Smearing bounds for an electron gas in three bands

Point charges Z fill space on a rigid background of charge density −3/(4πr_s³), with Coulomb forces, in Hartree units. We bound the ground-state energy per particle, ε, at r_s = 0.3, 1.5, 8 and 60.

Species | Fixed share | Z | Principal masses | Statistics
A | 0.2 | 1 | 1, 1, 2 | Fermi, six flavours
B | 0.3 | 1 | 3, 3, 6 | Fermi, four flavours
C | 0.5 | 1 | 5 | Fermi, four flavours

Bounds are rounded outwards (lower ones down, upper ones up) unless marked ≈, and each species' trial energy is rounded up. Gaps come from the printed numbers.

Following Lieb and Narnhofer, smear each charge over a radius R, with a share Q(y) of it within yR. By Newton's theorem that lowers the repulsion, and with the self-energies Z²α/R added the electrostatic energy is positive. Here α = (1 + ∫₀¹Q²/y² dy)/2. The background costs ZβR²/(2r_s³) more, with β = ∫₀¹y² dQ. The best R = r_s∛(Zα/β) bounds the potential energy by −cZ^(5/3)/r_s, where c = (3/2)∛(α²β).

(a) The density ∝ y³(1 + 2y)(1 − y⁴) has Q = (385/394)y⁶ + (330/197)y⁷ − (231/394)y¹⁰ − (210/197)y¹¹, so Q²/y² = (148225/155236)y¹⁰ + (127050/38809)y¹¹ + (108900/38809)y¹² − (88935/77618)y¹⁴ − (157080/38809)y¹⁵ − (138600/38809)y¹⁶ + (53361/155236)y¹⁸ + (48510/38809)y¹⁹ + (44100/38809)y²⁰. Then 2α = 1 + 13475/155236 + 21175/77618 + 108900/504517 − 5929/77618 − 19635/77618 − 138600/659753 + 53361/2949484 + 4851/77618 + 2100/38809 = 381561873/325917982, and β = 1155/1576 + 770/591 − 385/788 − 2310/2561 = 39655/61464. So ∛(α/β) = 0.9681 and c ≤ 0.9070.

(b) The density ∝ y(1 + y) has Q = (5/9)y⁴ + (4/9)y⁵, so Q²/y² = (25/81)y⁶ + (40/81)y⁷ + (16/81)y⁸. Then 2α = 1 + 25/567 + 5/81 + 16/729 = 5755/5103, and β = 10/27 + 20/63 = 130/189. So ∛(α/β) = 0.9359 and c ≤ 0.9038.

(c) The density ∝ (1 + 2y²)(1 − y²)²/y has Q = 2y² − 2y⁶ + y⁸, so Q²/y² = 4y² − 8y⁶ + 4y⁸ + 4y¹⁰ − 4y¹² + y¹⁴. Then 2α = 1 + 4/3 − 8/7 + 4/9 + 4/11 − 4/13 + 1/15 = 79168/45045, and β = 1 − 3/2 + 4/5 = 3/10. So ∛(α/β) = 1.431 and c ≤ 0.9213.

The uniform ball has α = β = 3/5 and c = 9/10, the best of these. Ideal Fermi seas, with the masses' geometric mean, bound the kinetic energy by (0.2 × 0.14419 + 0.3 × 0.082529 + 0.5 × 0.087700)/r_s² ≈ 0.097447/r_s². From above, fermions take the best of a Fermi sea, a polarized one and a polarized determinant of Gaussians on a bcc lattice. The species are either mixed but independent, or apart in neutral domains, and the table has each one's energy per particle.

r_s | 0.3 | 1.5 | 8 | 60
ε ≥, (a) | −1.941 | −0.5614 | −0.1119 | −0.01509
ε ≥, (b) | −1.930 | −0.5593 | −0.1115 | −0.01504
ε ≥, (c) | −1.989 | −0.5709 | −0.1137 | −0.01533
ε ≥, uniform balls | −1.918 | −0.5567 | −0.1110 | −0.01498
A mixed | 0.990 (sea) | −0.0584 (sea) | −0.0385 (crystal) | −0.00741 (crystal)
B mixed | 0.115 (sea) | −0.1645 (crystal) | −0.0558 (crystal) | −0.00906 (crystal)
C mixed | 0.013 (sea) | −0.2178 (crystal) | −0.0678 (crystal) | −0.01083 (crystal)
ε ≤, mixed | 0.239 | −0.1699 | −0.0583 | −0.00961
A apart | 3.637 (sea) | −0.0221 (sea) | −0.0519 (crystal) | −0.01198 (crystal)
B apart | 0.847 (sea) | −0.1745 (polarized) | −0.0770 (crystal) | −0.01322 (crystal)
C apart | 0.335 (sea) | −0.2309 (crystal) | −0.0823 (crystal) | −0.01348 (crystal)
ε ≤, apart | 1.149 | −0.1722 | −0.0746 | −0.01310
best gap/(0.9/r_s) | 72% | 64% | 32% | 13%